The monomer–dimer gas on the face-centred cubic lattice with two types of bond

The infinite face-centred cubic lattice has a site at each integer (r₁,r₂,r₃). Sites that differ by (1,0,0), (0,1,0), (0,0,1), (1,−1,0) or (1,0,−1) share a bond of type 1, and those that differ by (0,1,−1) share a bond of type 2. Dimers cover bonds, no two sharing a site, with activity 3z on type 1 and z on type 2, where z = 1. Bound the pressure p = lim (ln Z)/N per site.

Bounds are rounded outwards (lower ones down, upper ones up), and the gaps between them come from the printed numbers.

By Heilmann–Lieb the matching polynomial's roots are real, with squares x ≤ 4×31 = 124, as a path continues along bonds of total weight at most 31. So p is the mean of g(x) = ½ ln(1 + x), whose derivatives alternate in sign. By Godsil, ⟨xᵏ⟩ counts closed walks of length 2k on the tree of self-avoiding paths, each outward step weighted by its activity over z.

From any site, the paths of 1, 2, … steps weigh 32, 932, 26288, 729740, and the closed walks of 2, 4, … steps 32, 32² + 10×3×29 + 2×31 = 1956, 32³ + 2×32×932 + 10×3×29² + 2×31² + 26288 = 145856, then 11996380 and 1046023872.
With eight rings of 3 bonds per cell, of total weight 144, the mean first departs from that on the tree of all non-reversing paths at k = 3: 146720 − 6×144 = 145856.

For k = 0, 1, …, the moments mₖ = ⟨xᵏ⟩ begin 1, 32, 1956, 145856, 11996380, 1046023872, 94810059168, 8833411709952. The means of (124 − x)xᵏ begin 92, 2012, 96688, 6089764, 441527248, 34896900960.

A Gauss, Radau or Lobatto rule replaces the spectrum by a few weighted nodes with the same moments up to order K, fixing none, one or both ends of x's range as nodes. The others are the roots of a polynomial that is orthogonal under the weight which vanishes at those ends. The rule integrates a Hermite interpolant of g, whose remainder has one sign, so rules with a node at 0 give lower bounds and the others upper bounds.
K = 1: Lobatto gives (23/31) g(0) + (8/31) g(124), so p ≥ 0.623.
   Gauss gives g(32), so p ≤ 1.749.
K = 2: Radau gives (233/489) g(0) + (256/489) g(489/8), so p ≥ 1.080.
   Radau gives 0.9008 g(503/23) + (233/2349) g(124) ≈ 1.4097 + 0.2395, so p ≤ 1.650.
K = 3: Lobatto gives 0.4043 g(0) + 0.5513 g(48.06) + 0.04441 g(124) ≈ 0 + 1.073 + 0.107, so p ≥ 1.180.
   Gauss, from the roots of 233x² − 20816x + 210364, gives 0.6917 g(11.62) + 0.3083 g(77.72) ≈ 0.877 + 0.673, so p ≤ 1.550.
K = 4: Radau, from the roots of 52591x² − 6161864x + 136934159, gives 0.3113 g(0) + 0.48941 g(29.804) + 0.1993 g(87.36) ≈ 0 + 0.8388 + 0.4466, so p ≥ 1.285.
   Radau, from the roots of 302947x² − 22857627x + 181502239, gives 0.62103 g(9.0185) + 0.3577 g(66.43) + 0.02126 g(124) ≈ 0.7156 + 0.7532 + 0.0513, so p ≤ 1.521.

Gaps are relative to the last row's midpoint, p ≈ 1.41.
K | p ≥ | p ≤ | gap/p
5 | 1.316 | 1.483 | 12%
6 | 1.354 | 1.470 | 8.2%
7 | 1.367 | 1.453 | 6.1%
These rules and 7 exact moments took 0.9 s. The Mayer series begins 16 − 489 + 72928/3 − 2999095/2 ≈ −1.476×10⁶, with growing terms. At K = 6, knowing only x ≤ 248 gives p ≤ 1.478, and having no ceiling p ≤ 1.483, which multiply the gap by 1.1 and 1.1.

The covered share of the sites is ρ = ⟨zx/(1 + zx)⟩. Its derivatives in x alternate too, and the rules without the top node are Padé approximants. These are the first few.
ρ ≤ 32z/(1 + 32z) ≤ 0.9697
ρ ≥ 256z/(8 + 489z) ≥ 0.5150
ρ ≤ (7456z + 210364z²)/(233 + 20816z + 210364z²) ≤ 0.9413
ρ ≥ (1682912z + 94311652z²)/(52591 + 6161864z + 136934159z²) ≥ 0.6705
K = 7 gives 0.75 ≤ ρ ≤ 0.90. The Bethe approximation, which ignores rings, gives p ≈ 1.4184, and that is not excluded by the bounds.